Extinction rate of a population with dormancy

Each site of an infinite chain is empty (0) or holds a particle (active, A, or dormant, D). Strings of adjacent sites change as follows:
A → 0 at rate 1
A → D at rate 1.5
D → A at rate 0.25
A0 → AA and 0A → AA at rate 0.5 each
D → 0 at rate 0.25
A0 → 0A and 0A → A0 at rate 0.25 each
Bound the gap α above the empty state: the supremum of the rates at which the mean particle number decays exponentially from every finite start.

Bounds are rounded outwards (lower ones down, upper ones up). Percentages come from the printed bounds.

Let [w] count the occurrences of a pattern w, with * for any site, and let a prime denote the expected rate of change. Empty sites can be eliminated, as in [A0] = [A] − [AA] − [AD]. Then
[A]′ = −1.5[A] + 0.25[D] − [AA] − 0.5[AD] − 0.5[DA]
[D]′ = 1.5[A] − 0.5[D]
[AA]′ = [A] − 6.5[AA] − 0.25[AD] − 0.25[DA] + 1.5[A*A] − [AAA] + 0.25[AAD] − 1.5[ADA] + 0.25[DAA]
[AD]′ = 1.5[AA] − 3.25[AD] + 0.25[DD] + 0.75[A*D] − 0.5[AAD] − 0.75[ADD] + 0.25[DAD]
[DA]′ = 1.5[AA] − 3.25[DA] + 0.25[DD] + 0.75[D*A] − 0.5[DAA] + 0.25[DAD] − 0.75[DDA]
[DD]′ = 1.5[AD] + 1.5[DA] − [DD]

Lower bounds. These equations need not close. It is enough to find a combination F, at least a multiple of the particle number, with F′ ≤ −γF in every finite configuration; then α ≥ γ.
- F = 6[A] + 5[D] has F′ = −1.5[A] − [D] − 6[AA] − 3[AD] − 3[DA]. On the configurations A, D, AA, AD, DA, DD, −F′/F is 0.25, 0.20, 0.75, 0.50, 0.50, 0.20. In general −F′ − 0.2F = 0.3[A] + 6[AA] + 3[AD] + 3[DA] ≥ 0, so α ≥ 0.2.
- F = 50[A] + 50[D] − 13[AA] − 11[AD] − 11[DA] − 7[DD] = 35[A] + 43[D] + 11[0A] + 7[0D] + 4[A0] + 2[AA] has F′ = −13[A] − 12.5[D] + 1.5[AA] + 3.5[AD] + 3.5[DA] + 1.5[DD] − 19.5[A*A] − 8.25[A*D] + 13[AAA] + 2.25[AAD] + 19.5[ADA] + 8.25[ADD] − 8.25[D*A] + 2.25[DAA] − 5.5[DAD] + 8.25[DDA]. On the configurations A, D, AA, AD, DA, DD, −F′/F is 0.26, 0.25, 0.28, 0.25, 0.25, 0.25. In general −F′ − 0.24F = 0.5[D] + 3.62[AA] + 0.14[AD] + 0.14[DA] + 0.18[DD] + [0A0] + 19.5[A0A] + 8.25[A0D] + 5.5[AAA] + 5[AAD] + 8.25[D0A] + 5[DAA] + 4.5[DAD] ≥ 0, so α ≥ 0.24.

Upper bounds. Ending the process once its particles span more than 2 sites only speeds the decay. The shapes A, D, AA, AD, DA, DD then have the generator G = [[−3.5,1.5,1,0,0,0], [0.25,−0.5,0,0,0,0], [2,0,−6.5,1.5,1.5,0], [0.25,1,0.25,−3.75,0,1.5], [0.25,1,0.25,0,−3.75,1.5], [0,0.5,0,0.25,0.25,−1]]. The vector f = (26, 37, 27, 39, 39, 56) has −Gf = (8.5, 12, 6.5, 12, 12, 18) ≤ 0.327f, so α ≤ 0.327. Widths 1, 2, 3, 5, 7 with f optimized give 0.380, 0.324, 0.288, 0.2622, 0.2570 (the last in 2 s).

An F with F′ ≥ −γF likewise gives α ≤ γ. Linear programs over the patterns up to each length, verified in integers, give:
length | α ≥ | α ≤ | seconds
1 | 0.209 | 0.328 | 0.2
2 | 0.2520 | 0.285 | 0.2
3 | 0.2554 | 0.268 | 0.3
4 | 0.2557 | 0.2605 | 0.8
5 | 0.2558 | 0.2578 | 9

So 0.2558 ≤ α ≤ 0.2570, a width of 0.47% of the upper bound. Counts of single sites reach 81% of the upper bound.